Freezing one spin at a time: a lower bound for the cation of 1,3,5-trimethylenebenzene in the Hubbard model

The neutral parent is C₉H₉, with the SMILES [CH2]c1cc([CH2])cc([CH2])c1. Its nine carbons, numbered in that order, have one π orbital each, and the nine bonds are 1–2–3–4–5, 6–7–8, 2–9, 4–6 and 7–9. The Hamiltonian is H = −t Σ hᵢⱼ + U Σ nᵢ↑nᵢ↓, where hᵢⱼ = Σσ (c†ᵢσ cⱼσ + h.c.) hops along a bond. Here t = 1 and U = 6, so energies are in units of t.

We bound E₀, the lowest energy of this finite lattice model with eight π electrons, from below using only 9×9 matrices.

Bounds are rounded outwards (lower ones down, upper ones up), unless marked “about”. Gaps and percentages come from the printed numbers.

The Hückel levels are ±2.236, ±1.414 (twice) and 0 (three times), so eight free electrons leave an open shell, with two in the three orbitals at 0. Minimizing the one-body part and the interaction separately gives about −10.13. From above, the best determinant found, with Sᶻ = 1, gives −3.835 and a Lanczos vector of spin 0 over 15,876 determinants gives E₀ ≤ −4.964, a correlation energy of 1.129.

Every multiplet has a state with four electrons of each spin. Write H = H↑ + H↓, where H↑ has the up spins' one-body terms and half of the interaction. The down electrons don't move in H↑ (a Falicov–Kimball model), so its minimum is found by freezing them on four atoms, raising those by 3, and filling the lowest four levels. H↓ has the same minimum. There are 126 patterns, in 27 symmetry classes, and all were bounded in interval arithmetic in <0.01 s. These are the lowest eight and the highest two. A bond is cut if just one of its ends holds a frozen electron.

frozen on | equivalent patterns | bonds cut | moving electrons there | energy ≥
{1, 3, 5, 6} | 6 | 6 | 0.33 | −3.0552
{1, 3, 5, 8} | 3 | 5 | 0.29 | −2.8820
{1, 5, 6, 7} | 6 | 5 | 0.34 | −2.8698
{1, 3, 6, 8} | 3 | 6 | 0.36 | −2.8623
{2, 3, 5, 6} | 6 | 6 | 0.35 | −2.8579
{1, 2, 4, 5} | 3 | 4 | 0.29 | −2.8210
{1, 2, 5, 7} | 6 | 6 | 0.34 | −2.7911
{1, 3, 5, 7} | 3 | 7 | 0.40 | −2.7689
{1, 2, 4, 7} | 3 | 8 | not unique | −2.1158
{2, 3, 4, 7} | 3 | 7 | not unique | −1.9388

With {1, 3, 5, 6} frozen, the filled levels are −1.800, −0.891, −0.737 and 0.374, and the next is 1.371. Before rounding, the filled levels add up to the table's first energy, so E₀ ≥ 2×(−3.0552) = −6.1104. That closes 78% of the distance from −10.13 to the upper bound and leaves 102% of the correlation energy.

Nothing yet makes the frozen and the moving electrons share one density, as the two spins do at Sᶻ = 0 in any multiplet. Adding Σ wᵢ(nᵢ↑ − nᵢ↓) to H↑ and subtracting it from H↓ leaves H unchanged, and keeps the halves mirror images. A moving electron now pays wᵢ and a frozen one −wᵢ. The table gives mean densities per spin and atom for the pattern above, each rounded on its own, and tuned values of w, with w₁ = 0.

equivalent atoms | frozen | moving | trial state | w
1, 5, 8 | 2/3 | 0.32 | 0.47 | 0
2, 4, 7 | 0 | 0.74 | 0.43 | 0.12
3, 6, 9 | 2/3 | 0.28 | 0.43 | 0.05

lowest patterns now | bonds cut | filled levels' sum ≥ | Σw over the pattern | energy ≥
{2, 3, 5, 6} | 6 | −2.6384 | 0.22 | −2.8584
{1, 2, 4, 5} | 4 | −2.6099 | 0.24 | −2.8499
{1, 3, 5, 6} | 6 | −2.7496 | 0.1 | −2.8496
{1, 2, 5, 7} | 6 | −2.5834 | 0.24 | −2.8234
{1, 5, 6, 7} | 5 | −2.6146 | 0.17 | −2.7846
{1, 2, 4, 6} | 5 | −2.4461 | 0.29 | −2.7361

So E₀ ≥ 2×(−2.8584) = −5.7168, and the gap shrinks by 34%, to 67% of the correlation energy. For other U and electron numbers N the same steps give:

U | N | a lowest pattern at w = 0 | bonds cut | E₀ ≥ | with tuned w | E₀ ≤ (determinant)
−4 | 8 | {1, 2, 4, 7} | 8 | −21.416 | −21.212 | −19.772
0.5 | 8 | {1, 3, 5, 6} | 6 | −9.565 | −9.486 | −9.331
2 | 8 | {1, 3, 5, 6} | 6 | −8.183 | −7.911 | −7.081
4 | 8 | {1, 3, 5, 6} | 6 | −6.925 | −6.546 | −4.929
8 | 8 | {1, 3, 5, 6} | 6 | −5.564 | −5.192 | −3.242
16 | 8 | {1, 3, 5, 6} | 6 | −4.519 | −4.287 | −2.484
6 | 6 | {1, 5, 8} | 3 | −8.715 | −6.977 | −5.457
6 | 10 | {1, 2, 3, 4, 7} | 6 | −0.111 | 0.283 | 2.165